Does a stack of six dielectric layers reflect at every angle up to 60°?

An infinite stack of period 1 has thicknesses d = 0.05, 0.5, 0.15, 0.15, 0.1 and 0.05 and permittivities ε = 10, 2, 10, 20, 2.5 and 16. Let ν be the period over the vacuum wavelength, and λ = (2πν)². Light that has angle θ in vacuum obeys −(p u′)′ = λ w u, with p = 1 and w = ε − sin²θ for TE waves, or p = 1/ε and w = 1 − sin²θ/ε for TM waves. The first gap runs from ν₁ to ν₂. Is any frequency in it for both polarizations and all θ ≤ 60°?

Bounds are rounded outwards (lower ones down, upper ones up). Percentages come from the printed numbers.

As θ grows w falls, so by min–max every edge rises, and only ν₂ at 0° and ν₁ at 60° matter. At 0° the two polarizations have the same bands, so start there with TE. The edges are the two lowest antiperiodic eigenvalues λⱼ = 1/xⱼ, and by Hadamard's theorem the period's transfer matrix has (2 + tr T)/4 = Π(1 − λxⱼ). A layer with r = d/p, m = wd and φ² = λrm multiplies (u, pu′) by [[cos φ, r sin φ/φ], [−λm sin φ/φ, cos φ]]. The running product T is a power series with exact rational coefficients, shown here cut short and rounded:

through layer | r | m | T₁₁ | T₁₂ | T₂₁ | T₂₂
1 | 0.05 | 0.5 | 1 − 0.0125λ + 2.6042×10⁻⁵λ² | 0.05 − 0.00020833λ | −0.5λ + 0.0020833λ² | 1 − 0.0125λ + 2.6042×10⁻⁵λ²
2 | 0.5 | 1 | 1 − 0.5125λ + 0.035443λ² | 0.55 − 0.060625λ | −1.5λ + 0.22292λ² | 1 − 0.3125λ + 0.017943λ²
3 | 0.15 | 1.5 | 1 − 0.85λ + 0.13708λ² | 0.7 − 0.175λ | −3λ + 1.2167λ² | 1 − 1.25λ + 0.17708λ²
4 | 0.15 | 3 | 1 − 1.525λ + 0.55302λ² | 0.85 − 0.53125λ | −6λ + 4.6667λ² | 1 − 3.575λ + 1.1493λ²
5 | 0.1 | 0.25 | 1 − 2.1375λ + 1.0413λ² | 0.95 − 0.89979λ | −6.25λ + 5.1240λ² | 1 − 3.8λ + 1.3277λ²
6 | 0.05 | 0.8 | 1 − 2.47λ + 1.3424λ² | 1 − 1.1091λ | −7.05λ + 6.9643λ² | 1 − 4.58λ + 2.1286λ²

The full, unrounded product has
(2 + tr T)/4 ≈ 1 − 1.7625 λ + 0.867756 λ² − 0.168273 λ³ + 0.0173116 λ⁴ − 0.00110004 λ⁵ + …

The xⱼ are the Green's operator's eigenvalues, all positive, and Newton's identities give its traces sₙ = Σ xⱼⁿ:
s₁ = Σr Σm/4 = 1×7.05/4 = 1.7625
s₂ ≈ 1.7625 s₁ − 0.867756 × 2 ≈ 1.37089
s₃ ≈ 1.7625 s₂ − 0.867756 s₁ + 0.168273 × 3 ≈ 1.39159
s₄ ≈ 1.7625 s₃ − 0.867756 s₂ + 0.168273 s₁ − 0.0173116 × 4 ≈ 1.49041
s₅ ≈ 1.7625 s₄ − 0.867756 s₃ + 0.168273 s₂ − 0.0173116 s₁ + 0.00110004 × 5 ≈ 1.62496

Since x₁ ≤ s₁, ν₁ ≥ 0.119 (Lyapunov, Krein). The ratio sₙ/sₙ₋₁ bounds x₁ from below, being a weighted mean of the xⱼ. Likewise the roots of (s₃ − xs₂)(s₅ − xs₄) = (s₄ − xs₃)² are Ritz values, and bound x₁ and x₂ from below. From these s₂ to s₅, x² − 1.4400x + 0.37459 ≈ 0, so x₁ ≥ 1.0992 and x₂ ≥ 0.340. Each leaves less of s₅ for the other: x₁⁵ + x₂⁵ ≤ s₅, with x₂ ≤ x₁, gives x₁ ≤ 1.1014 and x₂ ≤ 0.459. The exact traces confirm all four. Without rounding, in terms of ν = 1/(2π√x), and ending at other traces, against a true gap of about 0.104955 (uncertified, from the roots of 2 + tr T):

last trace | ν₁ | ν₂ | share of the gap proved
1 | ≥ 0.119 | ≥ 0.169 | none
2 | [0.147, 0.181] | ≥ 0.174 | none
3 | [0.1506, 0.1580] | ≥ 0.189 | 29.5%
4 | [0.1514, 0.1530] | [0.207, 0.384] | 51.5%
5 | [0.15165, 0.15180] | [0.235, 0.273] | 79.3%
6 | [0.1516885, 0.1516984] | [0.2509, 0.2594] | 94.5%
7 | [0.1516910, 0.1516918] | [0.2554, 0.2572] | 98.8%
8 | [0.1516912, 0.1516914] | [0.25640, 0.25675] | 99.8%
9 | [0.1516912, 0.1516913] | [0.256599, 0.256666] | 99.95%

For TM at 60°:

through layer | r | m | T₁₁ | T₁₂ | T₂₁ | T₂₂
1 | 0.5 | 0.04625 | 1 − 0.0115625λ + 2.2282×10⁻⁵λ² | 0.5 − 0.0019271λ | −0.04625λ + 0.00017826λ² | 1 − 0.0115625λ + 2.2282×10⁻⁵λ²
2 | 1 | 0.3125 | 1 − 0.21406λ + 0.0084850λ² | 1.5 − 0.14370λ | −0.35875λ + 0.027294λ² | 1 − 0.32406λ + 0.014638λ²
3 | 1.5 | 0.13875 | 1 − 0.85625λ + 0.092173λ² | 3 − 0.83792λ | −0.4975λ + 0.099141λ² | 1 − 0.63625λ + 0.077323λ²
4 | 3 | 0.144375 | 1 − 2.5653λ + 0.69058λ² | 6 − 3.6129λ | −0.641875λ + 0.34092λ² | 1 − 1.2859λ + 0.37517λ²
5 | 0.25 | 0.07 | 1 − 2.7345λ + 0.79874λ² | 6.25 − 3.9876λ | −0.711875λ + 0.52632λ² | 1 − 1.7147λ + 0.64056λ²
6 | 0.8 | 61/1280 | 1 − 3.3231λ + 1.2756λ² | 7.05 − 5.4836λ | −0.75953λ + 0.67051λ² | 1 − 2.0316λ + 0.86524λ²

The full, unrounded product has
(2 + tr T)/4 ≈ 1 − 1.3386738 λ + 0.53520931 λ² − 0.084812352 λ³ + 0.0071520581 λ⁴ − 0.00037345209 λ⁵ + …

s₁ = Σr Σm/4 = 7.05×0.75953125/4 = 1.338673828125
s₂ ≈ 1.3386738 s₁ − 0.53520931 × 2 ≈ 0.72162896
s₃ ≈ 1.3386738 s₂ − 0.53520931 s₁ + 0.084812352 × 3 ≈ 0.50399214
s₄ ≈ 1.3386738 s₃ − 0.53520931 s₂ + 0.084812352 s₁ − 0.0071520581 × 4 ≈ 0.37338638
s₅ ≈ 1.3386738 s₄ − 0.53520931 s₃ + 0.084812352 s₂ − 0.0071520581 s₁ + 0.00037345209 × 5 ≈ 0.28359732

From these s₂ to s₅, x² − 1.066710x + 0.2275782 ≈ 0, so x₁ ≥ 0.77186 and x₂ ≥ 0.294. Then x₁ ≤ 0.77601 and x₂ ≤ 0.396. The exact traces confirm all four. Without rounding, in terms of ν = 1/(2π√x), and ending at other traces, against a true gap of about 0.093071:

last trace | ν₁ | ν₂ | share of the gap proved
1 | ≥ 0.137 | ≥ 0.194 | none
2 | [0.172, 0.217] | ≥ 0.205 | none
3 | [0.178, 0.191] | ≥ 0.215 | 25.8%
4 | [0.1800, 0.1837] | [0.228, 0.436] | 47.6%
5 | [0.18067, 0.18116] | [0.253, 0.294] | 77.2%
6 | [0.180799, 0.180840] | [0.2686, 0.2769] | 94.3%
7 | [0.1808112, 0.1808143] | [0.2728, 0.2744] | 98.8%
8 | [0.1808121, 0.1808124] | [0.27370, 0.27398] | 99.8%
9 | [0.1808122, 0.1808123] | [0.273850, 0.273899] | 99.96%

So ν₁ at 60° lies in [0.1808122, 0.1808123] for TM, and nine traces likewise put it in [0.1570, 0.1571] for TE, against [0.256599, 0.256666] for ν₂ at 0°. Hence 0.1808123 < ν < 0.256599 is in the gap throughout, which is 72% of the gap proved at 0°.